Lower bounds from spin-reflection positivity for an 11-site piece of the triangular lattice in the attractive Hubbard model

The sites, with one orbital each, lie on a triangular grid:

   1   2   3
 4   5   6   7
       8   9  10
            11

The 20 nearest-neighbour bonds are 1–2–3, 4–5–6–7, 8–9–10–11, 1–4, 1–5, 2–5, 2–6, 3–6, 3–7, 5–8, 6–8, 6–9, 7–9, 7–10 and 9–11. The Hamiltonian is H = −t Σ hᵢⱼ + U Σ nᵢ↑nᵢ↓, where hᵢⱼ = Σσ (c†ᵢσ cⱼσ + h.c.) hops along a bond. Here t = 1 and U = −3, so energies are in units of t.

E(N) is the lowest energy of this finite lattice model with N electrons. We certify E(8) and its even neighbours.

Bounds are rounded outwards (lower ones down, upper ones up), unless marked ≈. Differences and percentages come from the printed numbers, and errors marked < are rounded up.

Every multiplet of 8 electrons has a state with four of each spin. Its amplitudes form a 330×330 matrix W, indexed by the up and down occupations a and b. H acts as L(W) = TW + WT + D∘W, where T is the one-body operator for four spinless fermions, ∘ multiplies entries and D(a, b) = −3a·b. So D is minus a Gram matrix.

Replacing a Hermitian W by |W| can't raise that term and changes no other, so some lowest state has W₀ ⪰ 0 (Lieb). If W ≻ 0 and L(W) ⪰ eW, then E(8) tr(W₀W) = tr(W₀L(W)) ≥ e tr(W₀W). This matrix form of Barta's bound needs only 330×330 factorizations for 108,900 amplitudes. The one-electron levels are −4.045, −2.562, −1.350, −0.854, 0, 0.749, 1, 1.302, 1.562, 2 and 2.198. W = 1 has L(W) = 2T − 12, so the lowest four give e ≈ 2×(−8.811) − 12 = −29.622. The best determinant found gives −22.29411 and a converged Lanczos vector −23.27067. Errors below are measured from the latter, as shares of the correlation energy between the two, 0.97656.

The matrix exp(−βT) is a number-projected BCS state, and multiplying its entries by exp(−gD), a Gutzwiller factor, keeps it positive. With tr W² = 1 and δ = 10⁻⁷ added to the diagonal, the largest e and the Rayleigh quotient bracket E(8) (a dash is below −100):

β | g = 0 | g = 0.05 | g = 0.1 | g = 0.2 | g = 0.3
0.3 | [−25.0, −20.5] | [−25.4, −19.9] | [−25.7, −19.3] | [−26.4, −17.9] | [−27.0, −16.6]
0.5 | [−39, −22.1] | [−24.16, −21.9] | [−24.6, −21.5] | [−25.3, −20.2] | [−26.0, −18.8]
0.7 | [–, −22.53] | [−28.9, −22.63] | [−23.89, −22.49] | [−24.6, −21.6] | [−25.4, −20.1]
1.5 | [–, −22.34] | [−59, −22.84] | [−31.2, −23.11] | [−26.3, −22.92] | [−25.8, −21.9]
3 | [–, −22.1] | [−75, −22.70] | [−60, −23.03] | [−49, −23.00] | [−46, −22.1]
10 | [–, −22.1] | [–, −22.67] | [–, −23.00] | [–, −22.98] | [–, −22.1]

The best lower bound here, at β = 0.7 and g = 0.1, errs by 63%, and the best upper bound, at β = 1.5 and g = 0.1, by 16%. The latter state's own lower bound is worse than that of W = 1. Lanczos vectors grown from W = 1 needn't be positive, so δ is tuned for their lower bounds.

steps | least eigenvalue of W | δ | E(8) ≥ | error | E(8) ≤ | error
4 | −0.03 | 0.1 | −25.54 | 232% | −21.501 | 181%
8 | −0.01 | 0.1 | −24.69 | 145% | −23.073 | 20%
12 | −0.002 | 0.1 | −25.54 | 232% | −23.252 | 1.9%
16 | −2×10⁻⁴ | 0.003 | −23.99 | 74% | −23.26993 | 0.076%
24 | 10⁻⁵ | 10⁻⁴ | −23.296 | 2.6% | −23.27067 | <0.002%

After 74 Lanczos steps, W's eigenvalues begin 0.901, 0.180, 0.180, 0.156 and 0.137. With δ = 10⁻⁷ it proves −23.27069 ≤ E(8) ≤ −23.27067, in 0.7 s. Other sectors go the same way.

N | size of W | free electrons | E(N) ≥ | E(N) ≤ | E(N) − E(N − 2)
2 | 11 | −8.090 | −8.6519 | −8.6518 | –
4 | 55 | −13.214 | −14.9289 | −14.9288 | [−6.2771, −6.2769]
6 | 165 | −15.914 | −19.4055 | −19.4054 | [−4.4767, −4.4765]
8 | 330 | −17.622 | −23.2707 | −23.2706 | [−3.8653, −3.8651]
10 | 462 | −17.622 | −26.0907 | −26.0905 | [−2.8201, −2.8198]
12 | 462 | −16.124 | −28.1139 | −28.1138 | [−2.0234, −2.0231]

So at N = 8 the next pair costs 1.0450 to 1.0455 more than the last, against 1.708 for free electrons.